The magnetization curve of the spin-1 Heisenberg distorted diamond chain

Each cell n ∈ ℤ has spins aₙ, bₙ and cₙ of length 1 (ħ = 1), and

H = H₀ − h Sᶻ_total, with H₀ = Σₙ [aₙ·bₙ + cₙ·aₙ₊₁ + 0.5 bₙ·cₙ + 0.75 (aₙ·cₙ + bₙ·aₙ₊₁)].

Bound M, the ground state's Sᶻ per cell, for h ≥ 0.

Bounds on energies, M and h are rounded outwards (lower ones down, upper ones up). Widths come from the printed bounds.

Let e(h) be the ground-state energy per cell. At h = 2, the translates of

K = a₁·b₁ + c₁·a₂ + 0.5 b₁·c₁ + 0.75 a₁·c₁ + 0.75 b₁·a₂ − aᶻ₁ − aᶻ₂ − 2 bᶻ₁ − 2 cᶻ₁

add up to H. The lowest sectors of K begin at −5.9683 for total Sᶻ = 0 (19 states), −5.907 for 1 (16), −5.345 for 2 (10) and −4.070 for 3 (4). So e(2) ≥ −5.969.

Below, L ≤ e comes in the same way from clusters of up to seven spins, with optimized weights. These are separate certificates, which are not printed, and L(2) = −5.833 improves on the bound from K. A matrix-product state with ⟨H₀⟩ ≤ ε and magnetization m (both rounded safely) gives e ≤ U = ε − hm, rounded up. Reversing all spins shows that M ≥ 0 for h > 0. A ground state at h is a trial state at h′, so (h′ − h)M ≤ U(h) − L(h′), and the best h′ on each side gives the last column. A cluster certificate proves M = 3 for h > 5.251.

h | ε | m | U | L | proved M
0 | −3.8063 | 1 | −3.8063 | −3.885 | within ±1.02
0.5 | −3.8063 | 1 | −4.3063 | −4.349 | 0.84 to 1.02
1 | −3.8063 | 1 | −4.8063 | −4.836 | 0.92 to 1.03
1.5 | −3.8063 | 1 | −5.3063 | −5.331 | 0.957 to 1.054
2 | −3.8063 | 1 | −5.8063 | −5.833 | 0.97 to 1.16
2.5 | −3.5129 | 1.1198 | −6.3124 | −6.386 | 0.98 to 1.44
3 | −2.6305 | 1.4419 | −6.9562 | −7.03101 | 1.14 to 1.73
3.5 | −1.6464 | 1.7447 | −7.7528 | −7.818 | 1.44 to 2.02
4 | −0.5408 | 2.04 | −8.7008 | −8.759 | 1.76 to 2.31
4.5 | 0.7798 | 2.3508 | −9.7988 | −9.855 | 2.07 to 2.60
5 | 2.314 | 2.6733 | −11.0525 | −11.094 | 2.39 to 2.90
5.5 | 4 | 3 | −12.5 | −12.5 | 3

The trial energy −3.8063 − h exceeds L(0) by at most 0.0787 and L(2) by at most 0.0267, so 1 − 0.0787/h ≤ M ≤ 1 + 0.0267/(2 − h) in between. For 0.5 ≤ h ≤ 1.5, this keeps M within 0.84 to 1.06, where 1 is 1/3 of saturation. The trial state at h = 0 has, averaged over n, ⟨aᶻₙ⟩ = −0.742, ⟨bᶻₙ⟩ = 0.871, ⟨cᶻₙ⟩ = 0.871, ⟨aₙ·bₙ⟩ = −1.312, ⟨cₙ·aₙ₊₁⟩ = −1.312, ⟨bₙ·cₙ⟩ = 0.986, ⟨aₙ·cₙ⟩ = −1.118 and ⟨bₙ·aₙ₊₁⟩ = −1.118.

At h = 1, the rows 0 and 2 give (−3.885 + 4.8063)/1 ≤ M ≤ (−4.8063 + 5.833)/1. That interval depends on the cluster (a run of sites in the order a₁, b₁, c₁, a₂, …) as follows.

best of up to three clusters of each length, by the sum of both L | L(0) | L(2) | M(1) | width, as a part of saturation | time
a₁…a₂ | −4.793 | −5.969 | 0.01 to 1.17 | 39% | 0.05 s
b₁…c₂ | −3.896 | −6.217 | 0.91 to 1.42 | 17% | 0.1 s
a₁…c₂ | −3.895 | −5.9 | 0.91 to 1.10 | 6.3% | 0.5 s
first table (up to 7 spins) | −3.885 | −5.833 | 0.92 to 1.03 | 3.7% | 0.8 s

The rounded table can't prove an exactly flat plateau, but it limits how wide one can be. A state of magnetization M has ⟨H₀⟩ ≥ L + hM for every row of the first table. To be a ground state it must lie at or below every trial energy, which is possible only between the fields listed here for chosen values of M.

M | ⟨H₀⟩ ≥ | lowest h | highest h
0 | −3.885 | 0 | (−3.8063 + 3.885)/1 ≤ 0.08
1 | −3.831 | 0 | (−3.5129 + 3.831)/(1.1198 − 1) ≤ 2.66
2 | −0.759 | (−0.759 + 1.6464)/(2 − 1.7447) ≥ 3.47 | (0.7798 + 0.759)/(2.3508 − 2) ≤ 4.39